Is the CCSD density matrix that of any state? Nitrosyl fluoride (FNO) with F–N–O at 180°, (6e, 6o)

The model geometry is Cs, with these bond lengths in Å: N–F 1.45; N–O 1.14. Angle: O–N–F 111°. From there the angle F–N–O is set to 180°. H is the Coulomb Hamiltonian of 6 electrons in the 6 natural orbitals of a ¹A′ CASSCF/cc-pVDZ solution, with 9 inner orbitals (8 a′, 1 a″) kept full. This finite model is defined by its integrals in double precision, and its lower bounds say nothing about the continuum.

Orbitals (Cs labels; main atomic weights):
1 (a′): σ(N–O); O 2p 54%, N 2p 34%
2 (a″): π(N–O); O 2p 62%, N 2p 36%
3 (a′): π*(N–O); N 2p 70%, O 2p 28%
4 (a′): σ*(N–F); F 2p 73%, N 2s 16%
5 (a″): π*(N–O); N 2p 59%, O 2p 36%
6 (a′): σ*(N–O); N 2p 40%, O 2p 26%

The determinant Φ with occupations |220200⟩ lies at −228.2102 hartree. E is H's lowest singlet eigenvalue, in millihartree (mEh) from there, and −E will be called the correlation energy. Which positivity conditions do the CCSD moments break, and does that take the CCSD energy below E?

Energy bounds are rounded outwards (lower ones down, upper ones up), and the Hartree–Fock, MP2, CCSD and CCSD(T) energies towards E. The bounds' gaps, and the percentages that follow, come from the printed numbers.

⟨H⟩ is linear in the one- and two-electron density matrices (the moments), so its minimum under conditions that every state obeys is a lower bound, here certified in interval arithmetic. The minimizing moments are called the optimum. With annihilators a, occupations n = a†a and their total N, ⟨B†B⟩ ≥ 0 for any linear combination B of monomials aa (D), a†a† (Q) or a†a (G). For aaa (T1) or a†aa (T2), the three-electron terms cancel in ⟨B†B + BB†⟩ ≥ 0. The moments are spin-invariant, and obey the sum rules ⟨X(N − 6)⟩ = ⟨XS_z⟩ = 0 for X = 1 or a†a.

Full CI (95 ¹A′ functions) gives a state Ψ with the leading weights |221100⟩ 0.955, |201120⟩ 0.026, |111111⟩ 0.010, |021102⟩ 0.0035, |121101⟩ 0.0016, |211011⟩ 0.00088. Φ has little weight in it, so the correlation energy here includes a change of configuration. Ψ proves E ≤ −320.353 and is numerically exact, so a lower bound's gap to that is its own slack. MP2, CCSD (iterated from the CISD amplitudes) and CCSD(T) are floating-point values for the same H, on the restricted Hartree–Fock solution that Φ relaxes to. Its HOMO–LUMO gap is 0.33 hartree. In mEh from Φ, it lies at −94.394, MP2 at −201.067, CCSD at −317.113 and CCSD(T) at −323.570. Counted from Hartree–Fock, as is usual, the correlation energy would be only 225.959 mEh, and the shares of −E below would be 1.4 times as large.

The CCSD moments are symmetrized matrix elements between its left (Λ) and right states. They obey the sum rules and give its energy, but since the two states differ, squares need not be positive. Like the optima, they are uncertified. In this selection, n with no arrow counts both spins, and S is an orbital's spin.
rounded mean of | Ψ | CCSD | DQG+T1+T2 | DQG
n₁ | 1.978 | 1.980 | 1.978 | 1.974
n₂ | 1.934 | 1.936 | 1.933 | 1.929
n₃, n₄ | 1.000 | 1.000 | 1.000 | 1.000
n₅ | 0.066 | 0.064 | 0.067 | 0.073
n₆ | 0.022 | 0.021 | 0.022 | 0.025
a†₅↑a†₅↓a₂↓a₂↑ | −0.160 | −0.160 | −0.160 | −0.163
a†₆↑a†₆↓a₁↓a₁↑ | −0.061 | −0.060 | −0.061 | −0.070
a†₆↑a†₆↓a₂↓a₂↑ | −0.012 | −0.012 | −0.012 | −0.033
S₃·S₄ | −0.746 | −0.747 | −0.746 | −0.746
S₂·S₅ | −0.008 | −0.007 | −0.008 | −0.007

An eigenvalue is the least value of a condition's mean square over B with coefficients of norm 1. For the CCSD moments:
condition | eigenvalue | its operator B
D | −0.00064 | 0.41 a₅↓a₄↑ − 0.41 a₅↑a₄↓ − 0.41 a₅↓a₃↑ + 0.41 a₅↑a₃↓ − 0.40 a₆↓a₅↑ + …
Q | −0.00063 | 0.43 a†₂↑a†₄↓ − 0.43 a†₂↓a†₄↑ + 0.42 a†₂↑a†₃↓ − 0.42 a†₂↓a†₃↑ + 0.37 a†₁↑a†₂↓ + …
G | −0.0022 | 0.39 a†₂↑a₅↑ + 0.39 a†₂↓a₅↓ + 0.30 a†₁↑a₃↑ + 0.30 a†₁↓a₃↓ − 0.28 a†₁↑a₄↑ + …
T1 | −0.0026 | 0.48 a₃↓a₃↑a₂↑ + 0.45 a₅↑a₃↓a₃↑ + 0.36 a₅↑a₄↓a₄↑ − 0.31 a₅↑a₄↓a₁↑ − 0.29 a₆↑a₄↓a₂↑ + …
T2 | −0.016 | 0.49 a†₃↓a₄↓a₄↑ + 0.49 a†₄↓a₃↓a₃↑ − 0.31 n₃↑a₄↑ − 0.31 n₄↑a₃↑ − 0.24 n₃↓a₄↑ + …

CCSD violates D, for example on orbitals 3 [π*(N–O)], 4 [σ*(N–F)] and 5 [π*(N–O)]. Take B₁ = a₅↑a₄↑ and B₂ = a₅↑a₃↑.
rounded mean of | Ψ | CCSD
B₁†B₁ = n₄↑n₅↑ | 0.01650 | 0.01620
B₂†B₂ = n₃↑n₅↑ | 0.01638 | 0.01572
B₁†B₂ = n₅↑a†₄↑a₃↑ | 0.00000 | 0.01634
In the last column the cross term's size exceeds the Cauchy–Schwarz limit √(0.01620×0.01572) = 0.01596. For B = B₁ − B₂, ⟨B†B⟩ = 0.01620 + 0.01572 − 2×0.01634 = −0.00076, against 0.03288 in Ψ.

CCSD violates Q, for example on orbitals 2 [π(N–O)], 3 [π*(N–O)] and 4 [σ*(N–F)]. Take B₁ = a†₂↑a†₃↑ and B₂ = a†₂↑a†₄↑.
rounded mean of | Ψ | CCSD
B₁†B₁ = (1−n₂↑)(1−n₃↑) = 1 − n₂↑ − n₃↑ + n₂↑n₃↑ | 0.01657 | 0.01627
B₂†B₂ = (1−n₂↑)(1−n₄↑) = 1 − n₂↑ − n₄↑ + n₂↑n₄↑ | 0.01650 | 0.01579
B₁†B₂ = −(1 − n₂↑)a†₄↑a₃↑ | 0.00000 | −0.01634
In the last column the cross term's size exceeds the Cauchy–Schwarz limit √(0.01627×0.01579) = 0.01603. For B = B₁ + B₂, ⟨B†B⟩ = 0.01627 + 0.01579 − 2×0.01634 = −0.00062, against 0.03307 in Ψ.

CCSD violates G, for example on orbitals 2 [π(N–O)], 3 [π*(N–O)] and 4 [σ*(N–F)]. Take B₁ = a†₂↑a₄↑ and B₂ = a†₂↑a₃↑.
rounded mean of | Ψ | CCSD
B₁†B₁ = (1−n₂↑)n₄↑ = n₄↑ − n₂↑n₄↑ | 0.01656 | 0.01625
B₂†B₂ = (1−n₂↑)n₃↑ = n₃↑ − n₂↑n₃↑ | 0.01648 | 0.01576
B₁†B₂ = (1 − n₂↑)a†₄↑a₃↑ | 0.00000 | 0.01634
In the last column the cross term's size exceeds the Cauchy–Schwarz limit √(0.01625×0.01576) = 0.01600. For B = B₁ − B₂, ⟨B†B⟩ = 0.01625 + 0.01576 − 2×0.01634 = −0.00067, against 0.03304 in Ψ.

CCSD violates T1, for example on orbitals 3 [π*(N–O)], 4 [σ*(N–F)] and 6 [σ*(N–O)]. Take B₁ = a₄↑a₃↓a₃↑ and B₂ = a₆↑a₄↓a₄↑ (braces are anticommutators).
rounded mean of | Ψ | CCSD
{B₁†, B₁} = n₃↑n₃↓n₄↑ + (1−n₃↑)(1−n₃↓)(1−n₄↑) = 1 − n₃↑ − n₃↓ − n₄↑ + n₃↑n₃↓ + n₃↑n₄↑ + n₃↓n₄↑ | 0.00000 | 0.00032
{B₂†, B₂} = n₄↑n₄↓n₆↑ + (1−n₄↑)(1−n₄↓)(1−n₆↑) | 0.00061 | 0.00021
{B₁†, B₂} = [n₄↑ + (1−n₄↑)]a†₃↑a†₃↓a₆↑a₄↓ = a†₃↑a†₃↓a₆↑a₄↓ | 0.00000 | 0.00064
In the last column the cross term's size exceeds the Cauchy–Schwarz limit √(0.00032×0.00021) = 0.00026. For B = B₁ − B₂, ⟨B†B + BB†⟩ = 0.00032 + 0.00021 − 2×0.00064 = −0.00075, against 0.00061 in Ψ.

CCSD violates T2, for example on orbitals 3 [π*(N–O)], 4 [σ*(N–F)] and 5 [π*(N–O)]. Take B₁ = n₅↓a₄↑ and B₂ = a†₃↓a₄↓a₄↑.
rounded mean of | Ψ | CCSD
{B₁†, B₁} = n₄↑n₅↓ + (1−n₄↑)n₅↓ = n₅↓ | 0.033 | 0.032
{B₂†, B₂} = (1−n₃↓)n₄↑n₄↓ + n₃↓(1−n₄↑)(1−n₄↓) | 0.001 | 0.000
{B₁†, B₂} = [n₄↑n₅↓ + (1−n₄↑)n₅↓]a†₃↓a₄↓ = n₅↓a†₃↓a₄↓ | 0.000 | 0.016
In the last column B₂ has a mean square of about zero, which by Cauchy–Schwarz leaves no room for such a cross term. For B = B₁ − 2B₂, ⟨B†B + BB†⟩ = 0.032 + 4×0.000 − 4×0.016 = −0.032, against 0.037 in Ψ.

The lower bounds L are:
conditions | L | gap over −E | seconds
DQ | −607.116 | 90% | 0.07
DQG | −328.203 | 2.5% | 0.2
DQG+T1 | −322.941 | 0.81% | 0.2
DQG+T1+T2 | −320.756 | 0.13% | 0.8
Each comes with an identity ⟨H⟩ − L = a sum of squares, which holds for any moments that obey the sum rules. Split by condition, the certificates found give, in mEh:
certificate | moments | D | Q | G | T1 | T2 | rounding | ⟨H⟩ − L
DQ | Ψ | 158.980 | 127.782 | – | – | – | 0.001 | 286.763
DQ | CCSD | 159.888 | 130.115 | – | – | – | 0.000 | 290.003
DQG | Ψ | 0.668 | 0.774 | 6.407 | – | – | 0.001 | 7.850
DQG | CCSD | 0.681 | 0.871 | 9.538 | – | – | 0.000 | 11.090
DQG+T1 | Ψ | 0.032 | 0.111 | 1.503 | 0.942 | – | 0.000 | 2.588
DQG+T1 | CCSD | 0.023 | 0.277 | 4.276 | 1.253 | – | −0.001 | 5.828
DQG+T1+T2 | Ψ | 0.000 | 0.007 | 0.215 | 0.005 | 0.176 | 0.000 | 0.403
DQG+T1+T2 | CCSD | 0.000 | 0.026 | 1.326 | 0.082 | 2.210 | −0.001 | 3.643

CCSD is at least 3.240 mEh above E (about 1.0% of −E), although no state has its moments. DQG+T1 already shows that CCSD(T) is below E, and DQG+T1+T2 puts it at least 2.814 mEh below (about 0.88% of −E). MP2 is at least 119.286 mEh above E (about 37% of −E).